Exactly solvable pieces for the mixed-spin (3/2, 1/2) Heisenberg model on a bond-depleted square lattice, J = (1, 1/2, 2/3, 1/4)

Spins 3/2 (A sites) and 1/2 (B sites) sit on an infinite square lattice with 1/6 of its bonds removed. Its 2D cell has six sites (A1, A2, B1 to B4), and A2(1,0) is A2 shifted by (1,0) cells. Each cell's ten bonds form four symmetry classes:
class 1, J₁ = 1: A1–A2, A1–A2(1,0) (making chains)
class 2, J₂ = 1/2: B1–B2, B3–B4 (making dimers)
class 3, J₃ = 2/3: B1–B3, B2–B4 (making dimers)
class 4, J₄ = 1/4: A1–B2, A1–B3(1,1), A2–B1, A2–B4(0,1) (making three-site paths)
H = Σ J Sᵢ·Sⱼ counts each bond once, with ħ = 1. Bound the ground-state energy per site, e.

Decimal bounds are rounded outwards (lower ones down, upper ones up). Gaps and percentages come from the printed numbers.

Let cₖ be the mean of ⟨S·S⟩ over class k. The classes have 1/3, 1/3, 1/3 and 2/3 bonds per site, so e = (1/3)c₁ + (1/6)c₂ + (2/9)c₃ + (1/6)c₄. An operator inequality on a small piece, averaged over its symmetry copies, constrains c₁, c₂, c₃ and c₄ in any state. Minimizing e under such constraints gives a lower bound. A piece's sites are numbered as listed, and a sum of spins shares its letter with its quantum number.

Single bonds allow −15/4 ≤ c₁ ≤ 9/4 for spins 3/2 and 3/2, −3/4 ≤ c₂, c₃ ≤ 1/4 for spins 1/2 and 1/2 and −5/4 ≤ c₄ ≤ 3/4 for spins 1/2 and 3/2, so e ≥ −7/4, with the optimum c = (−15/4, −3/4, −3/4, −5/4).

Stars.
(a) On the two-arm star {A1, A2, A2(1,0)}, K = S₂+S₃ and T = S₁+K give S₁·K = (1/2)T(T+1) − (1/2)K(K+1) − 15/8, with minimum −6 at (K, T) = (3, 3/2) (next −9/2 at (2, 1/2), then −7/2 at (3, 5/2)). Its two bonds of class 1 give 2c₁ ≥ −6, which the last optimum's −15/2 violates.
(b) On the two-arm star {B1, B3, A2}, K = S₂+S₃ and T = S₁+K give S₁·K = (1/2)T(T+1) − (1/2)K(K+1) − 3/8, with minimum −3/2 at (K, T) = (2, 3/2) (next −1 at (1, 1/2), then 1/2 at (1, 3/2)). Its bonds 1–2 (class 3) and 1–3 (class 4) give c₃ + c₄ ≥ −3/2, which the last optimum's −2 violates.
(c) On the two-arm star {B1, B2, B3}, K = S₂+S₃ and T = S₁+K give S₁·K = (1/2)T(T+1) − (1/2)K(K+1) − 3/8, with minimum −1 at (K, T) = (1, 1/2) (next 0 at (0, 1/2), then 1/2 at (1, 3/2)). Its bonds 1–2 (class 2) and 1–3 (class 3) give c₂ + c₃ ≥ −1, which the last optimum's −3/2 violates.
(d) On the three-arm star {A1, B2, A2, A2(1,0)}, K = S₂+S₃+S₄ and T = S₁+K give S₁·K = (1/2)T(T+1) − (1/2)K(K+1) − 15/8, with minimum −27/4 at (K, T) = (7/2, 2) (next −21/4 at (5/2, 1), then −15/4 at (3/2, 0) and (7/2, 3)). Its bonds 1–3, 1–4 (class 1) and 1–2 (class 4) give 2c₁ + c₄ ≥ −27/4, which the last optimum's −35/4 violates.
By (a), (b), (c) and (d), e = (1/18)(2c₁) + (1/18)(c₃ + c₄) + (1/6)(c₂ + c₃) + (1/9)(2c₁ + c₄) ≥ −1/3 − 1/12 − 1/6 − 3/4 = −4/3, now at c = (−3, −1/4, −3/4, −3/4).

Complete multipartite pieces.
(e) On the square {B1, A1, B2, A2} (opposite corners first), K = S₁+S₂, L = S₃+S₄ and T = K+L give K·L = (1/2)T(T+1) − (1/2)L(L+1) − (1/2)K(K+1), with minimum −6 at (K, L, T) = (2, 2, 0) (next −5 at (2, 2, 1)). Its bonds 2–4 (class 1), 1–3 (class 2) and 1–4, 2–3 (class 4) give c₁ + c₂ + 2c₄ ≥ −6, which the last optimum's −19/4 satisfies.
They gain nothing, as c = (−3, −1/4, −3/4, −3/4) still satisfies both inequalities kept for these pieces. The other is 2c₂ + 2c₃ ≥ −2, from equal weights on the square {B1, B4, B2, B3} (opposite corners first).

Trial states give upper bounds.
Put A2, B2 and B3 down and A1, B1 and B4 up in every cell. Then 2 of 2, 2 of 2, 2 of 2 and 4 of 4 bonds are antiparallel, so c = (−9/4, −1/4, −1/4, −3/4) and e ≤ −35/36 < −0.9722.
On each antiparallel bond of class 1, 2 or 3, with i up and j down, now apply exp(−2iθ SˣᵢSʸⱼ), and write s = sin θ, u = cos θ. These gates commute, and a partner of spin S shortens a site's mean spin by u^(2S). Summing 2S over a site's partners gives m = 6 (A1, A2) and 2 (B1, B2, B3, B4). With g = uᵐ⁻¹, a gated bond's ⟨S·S⟩ is multiplied by gᵢgⱼ + s(gᵢ + gⱼ), and any other's by u^(2S) for each partner that its ends don't share:
  c₁ = −(9/4)u¹⁰ − (9/2)su⁵
  c₂ = −(1/4)u² − (1/2)su
  c₃ = −(1/4)u² − (1/2)su
  c₄ = −(3/4)u⁸
At s = 0.18, c ≈ (−2.6543, −0.3304, −0.3304, −0.6574) and e ≤ −1.1228.
Or isolate the bond {A1, A2} and the bonds {B1, B3} and {B2, B4}, repeated in every cell. Rotation-averaged ground states make all other bonds vanish. So e ≤ (−15/4 − 2 × 1/2)/6 = −19/24 < −0.7916.

Each row keeps the pieces above it, except in the last column. Gaps run from the exact fractions above to the −1.1228 of the gated state, relative to its magnitude.
pieces added | inequalities kept for these pieces (the strongest for each left side) | e ≥ | gap | e ≥ from these and single bonds
single bonds | 8 | −1.7500 | 56% | −1.7500
stars | 9 | −1.3334 | 19% | −1.3334
complete multipartite pieces | 2 | −1.3334 | 19% | −1.6250
The last column also rests on:
  for complete multipartite pieces, e = (1/4)c₁ + (5/36)c₃ + (1/12)(c₁ + c₂ + 2c₄) + (1/24)(2c₂ + 2c₃) ≥ −15/16 − 5/48 − 1/2 − 1/12 = −13/8
Of the inequalities kept in all rows together, five aren't printed above, as no bound in the table needs them.

So −1.3334 ≤ e ≤ −1.1228. The gated state leaves slack 0.6914 in (a), 0.5122 in (b), 0.3392 in (c) and 0.7840 in (d). Multiplied by 1/18, 1/18, 1/6 and 1/9, that is 18%, 14%, 27% and 41% of the gap of 0.2106. With e ≤ −1.1228, single bonds and the lettered inequalities force −3.000 ≤ c₁ ≤ −2.201; c₄ ≤ 0.514.

Varying J₃ alone needs no new inequality. The bound is then a broken line:
J₃ | optimal c | e ≥
0 to 1/2 | (−3, −3/4, −1/4, −3/4) | −5/4 − (1/12)J₃
1/2 to 2 | (−3, −1/4, −3/4, −3/4) | −7/6 − (1/4)J₃